Second-order bounds on the kinetic energy of the cyano radical

The cyano radical, CN, has a bond of 1.16 Å, with z pointing from C to N. Ĥ is the Coulomb Hamiltonian of 9 electrons (4 more are frozen) in 8 orbitals: 3σ² 4σ² 1π⁴ 5σ¹ of Hartree–Fock (ROHF) in cc-pVTZ, and the 3 virtual combinations closest to the STO-3G space. Its rounded integrals define a finite-basis problem, not the continuum one. Energies are in Eh, with totals counted from E(ROHF) = −92.219 Eh. The spin-averaged Fock levels are 3σ −1.252 (58% on N), 4σ −0.625 (89% on N), 1π −0.515 (54% on N), 5σ −0.340 (93% on C), 2π 0.275 (54% on C) and 6σ 1.069 (54% on C). Percentages are uncertified weights of orbitals on atoms and, below, of vectors in excitations i → a of the ROHF determinant (only the largest are listed).

ψ is the lowest of 616 ²A₁ states (in C₂v), and A is the kinetic energy, ½Σp² over the 9 active electrons (in Eh). Operators are projected on these states. Enclose ⟨A⟩ in ψ with a width quadratic in the error of the trial states φ: configuration interaction truncated by excitation rank. A sharp floor under the second level may be used. Bounds are rounded outwards. Widths are taken from the printed bounds; other table entries, intermediate steps and diagnostics use unrounded values.

As exceptions, shares of the width and ratios quoted in the text come from the printed numbers. The bound s on the sine of φ's angle to ψ is rounded up.

The one-electron matrix of A has the rounded eigenvalues 1.297 (×2), 1.494, 2.02, 2.192, 2.28 (×2), 4.43. Filling the unrounded ones from either end with 5 up spins and 4 down spins gives A₋ = 14.4 ≤ A ≤ A₊ = 24.39. The second ²A₁ level (77% 4σ → 5σ), rounded down, is β = −0.001. A verified Cholesky factorization of Ĥ − β plus a rank-one term proves that only ψ lies below it (this step needs the whole matrix, and is not timed below). Let E and a be the means in φ, r = (Ĥ − E)φ, σ = ‖r‖ and f = (A − a)φ. By Temple and Eckart, the sine of φ's angle to ψ is at most s = σ/√(σ² + (β − E)²).

For x ⊥ φ, subtracting [Ĥ, |x⟩⟨φ| − |φ⟩⟨x|] from A leaves ⟨A⟩ unchanged since ψ is an eigenstate (the hypervirial theorem). In φ, the mean becomes a′ = a − 2⟨r, x⟩ and the spread ρ = ‖f − Kx‖, where K is Ĥ − E projected off φ. Splitting ψ along and across φ then puts ⟨A⟩ between a′ ∓ 2sρ + s²(A∓ − a′ ∓ 2σ‖x‖), and solving Kx ≈ f removes the term linear in s.

CISDTQ56 has E = −0.1418 and σ = 0.003652, so s = 0.003652/√(0.003652² + 0.1408²) ≈ 0.0260. It has a = 15.90783, ‖f‖ = 1.108 and ⟨r, f⟩ = −8.40×10⁻⁶. On f, K has mean 1.6322 and root mean square 1.7511, so the best multiple is x = (1.6322/1.7511²) f = 0.532 f, with ρ = 1.108×√(1 − (1.6322/1.7511)²) ≈ 0.401. With x minimizing ρ among m vectors f, Kf, …:
m | ms | ρ | ‖x‖ | a′ | 2sρ | lower | upper
0 | – | 1.11 | 0 | 15.90783 | 0.0575 | 15.84 | 15.98
1 | 1 | 0.401 | 0.590 | 15.90784 | 0.0208 | 15.886 | 15.935
2 | 3 | 0.214 | 0.740 | 15.90787 | 0.0111 | 15.895 | 15.925
4 | 4 | 0.0874 | 0.868 | 15.90787 | 0.00453 | 15.902 | 15.919
8 | 6 | 0.0294 | 0.935 | 15.90785 | 0.00153 | 15.9053 | 15.9151
16 | 8 | 0.00268 | 0.982 | 15.90785 | 0.000139 | 15.9066 | 15.9137
32 | 13 | 1.36×10⁻⁷ | 0.983 | 15.90785 | 7.05×10⁻⁹ | 15.9068 | 15.9136

At m = 16 the bounds are 15.90785 − 0.000139 − 0.000672×(1.508 + 0.0072) and 15.90785 + 0.000139 + 0.000672×(8.482 + 0.0072). The two terms in ρ are then 3.9% of the width, against 82% at m = 0. The last x is 27% 1π → 2π, 16% 4σ → 6σ and 11% 3σ → 6σ, and its largest contributions to a′ − a are 1.7×10⁻⁵ (3σ² 4σ 1π⁴ → 5σ 2π⁴ 6σ²) and 4.9×10⁻⁶ (3σ 4σ² 1π⁴ → 5σ 2π⁴ 6σ²).

Diagonalization gives 15.9079, from which these errors are counted. Trial states that give no bound, or are all but exact, are left out. Each row uses the first m within 15% of its best width (before clipping to A's range), and the last column divides its width by 0.180, the distance from ROHF's 15.728 to the uncertified true 15.908 (A₋ or A₊ marks a bound no better than that):
φ | dimension | σ | s | error of a | of the last a′ | width at m = 0 | m used | lower | upper | relative width
CIS | 12 | 0.497 | 1.00 | −0.16 | 0.26 | 10 | 0 | A₋ | A₊ | 56
CISD | 79 | 0.185 | 0.822 | −0.047 | −0.016 | 9.6 | 2 | A₋ | 22.3 | 44
CISDT | 258 | 0.163 | 0.779 | −0.027 | −0.013 | 8.4 | 2 | A₋ | 21.6 | 40
CISDTQ | 478 | 0.0405 | 0.278 | −0.0034 | −0.00050 | 2.1 | 4 | 15.73 | 16.62 | 4.9
CISDTQ5 | 588 | 0.0233 | 0.164 | −0.00056 | −0.00019 | 1.0 | 8 | 15.85 | 16.15 | 1.7
CISDTQ56 | 614 | 0.00365 | 0.0260 | −2.5×10⁻⁵ | −3.0×10⁻⁶ | 0.14 | 16 | 15.9066 | 15.9137 | 0.039

For CIS the commutator gains less than 15%. From CISD to CISDTQ56, s falls 32-fold, the plain width 69-fold and the corrected one 1100-fold. The ROHF value, 15.72833, is first excluded by CISDTQ, and CISDTQ56 proves that correlation in this space raises ⟨A⟩ by 0.1784 to 0.1853 Eh. Of the uncertified shift, 0.180, changes of occupation (chiefly 4σ −0.051, 1π −0.149, 5σ +0.033, 2π +0.160 and 6σ +0.018) supply 0.144. The other 0.036 is off-diagonal, A_pq times the density matrix, with its largest terms from 1π–2π (4×0.272×0.0132 ≈ 0.014), 5σ–6σ (2×0.258×0.0247 ≈ 0.013) and 3σ–6σ (2×0.510×0.0113 ≈ 0.012).

Changing C–N from 1.16 Å, with new orbitals, CISDTQ56 gives:
C–N | ROHF | range | s | m | ρ | a′ | lower | upper
1.00 Å | 17 | [14.8, 27] | 0.012 | 16 | 0.0025 | 17.1154 | 17.1150 | 17.1168
1.40 Å | 14.91 | [13.52, 21.59] | 0.051 | 16 | 0.0028 | 15.079 | 15.074 | 15.096
1.60 Å | 14.74 | [13, 20.06] | 0.068 | 16 | 0.0031 | 14.861 | 14.852 | 14.886
1.90 Å | 14.82 | [12.69, 18.69] | 0.052 | 32 | 5.6×10⁻⁵ | 14.895 | 14.889 | 14.906

So ⟨A⟩ is lower at 1.60 Å than at any other value shown.